Rotational levels of ³²S¹H⁺ up to J = 20

For the ³Σ⁻ state of ³²S¹H⁺, with electron spin ignored, let ρ = r/(1.363 Å) > 0 be the scaled bond length and z = 1 − 1/ρ. At rotational quantum number J, in cm⁻¹,

H_J = 9.287(−d²/dρ² + J(J + 1)/ρ²) + V, V = 178400z² − 70000z³ − 174000z⁴ − 151000z⁵ + 840000z⁶.

The constant B = 9.287 belongs to the reduced mass 0.97703 u. V was fitted to CCSD(T)/def2-TZVPP energies from 1.09 to 1.94 Å (rms error 10 cm⁻¹ about its unrounded minimum) and made to keep a single well outside that range; the rounded numbers define H_J.

Bound the lowest eigenvalue E(J) for J ≤ 20, and the rotational constant B₀ = 9.287⟨1/ρ²⟩ of the J = 0 state. All claims are about this model, not about experiment.

Bounds, including the coefficients of linear ones, the range of B₀'s percentage change and any figure marked "at least", are rounded outwards (lower ones down, upper ones up). Gaps and percentages come from the printed numbers.

By Sturm's theorem V ≥ 132290z² for all z < 1. The right side is Kratzer's potential, 132290/ρ² − 264580/ρ + 132290. Its 1/ρ² term joins the centrifugal one, leaving a Coulomb problem at any J. With g = 132290/9.287 = 14244.6430 and n = ½ + √(g + (J + ½)²),

E(J) ≥ 132290·(1 − g/n²).

At J = 0, n = 119.851971 and E ≥ 1103; at J = 20, n = 121.598691 and E ≥ 4845. The curve 131000z², also under V and with its own g = 14105.7392, gives a lower bound β on the next level when n is raised by 1.

Trial functions ρ^p exp(−bρ) have rational moments. For J = 0 take p = 138.3 and b = 137, so that (276.6 − k)⟨zᵏ⁺¹⟩ = (2.6 − 2k)⟨zᵏ⟩ + k⟨zᵏ⁻¹⟩ and ⟨z⟩ = 0.00940, ⟨z²⟩ = 0.00364891, ⟨z³⟩ = 4.986×10⁻⁵, ⟨z⁴⟩ = 3.939×10⁻⁵, ⟨z⁵⟩ = −4.87×10⁻⁸ and ⟨z⁶⟩ = 7.26×10⁻⁷. The kinetic energy is 9.287·137²/275.6 = 632.466 and ⟨V⟩ = 650.966 − 3.490 − 6.854 + 0.007 + 0.610. The sum ε, rounded up below, is an upper bound, and with the variance σ² Temple's lower bound is ε − σ²/(β − ε).

J | Kratzer's bound | p | b | ε | σ² | β | Temple's bound
0 | 1103 | 138.3 | 137 | 1273.71 | 1520 | 3249 | 1272.93
5 | 1378 | 137.5 | 136 | 1547.65 | 1670 | 3517 | 1546.79
10 | 2104 | 138.1 | 136 | 2273.90 | 1590 | 4225 | 2273.07
15 | 3268 | 138 | 135 | 3440.99 | 1680 | 5360 | 3440.10
20 | 4845 | 137.3 | 133 | 5030.50 | 1840 | 6898 | 5029.50

At J = 20 the gap between the bounds, relative to the rotational energy 3757, is 4.9% with Kratzer's curve (200 ms) and 0.027% with Temple's (60 ms, given β). Mixing in the powers ρ^(p−2) to ρ^(p+2) gives [5030.23267, 5030.23343], or 2.0×10⁻⁵% (4 ms, given β, p and b), and with ρ^(p−4) to ρ^(p+4) the gap is 2.7×10⁻⁷% (9 ms). Those nine functions give 1273.48946 ≤ E(0) ≤ 1273.48947, 1547.42305 ≤ E(5) ≤ 1547.42307, 2273.66663 ≤ E(10) ≤ 2273.66664, 3440.73277 ≤ E(15) ≤ 3440.73278 and 5030.23332 ≤ E(20) ≤ 5030.23333.

H_J is linear in λ = J(J + 1), so E is a minimum of linear functions and concave in λ. It lies above the chord from λ = 0 to 420, and below the line given by the J = 0 trial function, whose ⟨1/ρ²⟩ is 274²/(276.6·275.6). For all 21 values of J at once,

1273.48 + 8.94462λ ≤ E(J) ≤ 1273.71 + 9.1463λ.

At J = 10 (λ = 110) this reads 2257.3882 ≤ E ≤ 2279.803. The chord loses 16 there, against 170 for Kratzer's curve.

B₀ is the slope at λ = 0, so it lies between the slopes of the chords on either side. The operator is just as well defined for the unphysical λ = ±¼. Thirteen functions give E ≥ 1271.203026 at λ = −¼, E ≤ 1273.489468 at 0 and E ≥ 1275.775847 at ¼, so 9.14551 ≤ B₀ ≤ 9.14577. Zero-point motion thus changes the rotational constant of ³²S¹H⁺ by −1.524% to −1.520%. Dunham's first-order estimate, with ω = 2√(9.287·178400) and a₁ = −70000/178400 − 2, is B + 3B²(1 + a₁)/ω = 9.14705, too high by at least 0.0012.

Concavity also makes the rigid rotor E(0) + B₀λ an upper bound. Its certified excess, beside the usual centrifugal estimate (9.287²/178400)λ², is:

J | excess | estimate
5 | [0.4316, 0.4396] | 0.43511
10 | [5.828, 5.858] | 5.8498
15 | [27.679, 27.742] | 27.847
20 | [84.37, 84.48] | 85.281

At J = 20 the estimate is too high by at least 0.80.

Gaps and ratios use the printed bounds unless stated. Intermediate decimals and uncertified values are each rounded from full precision.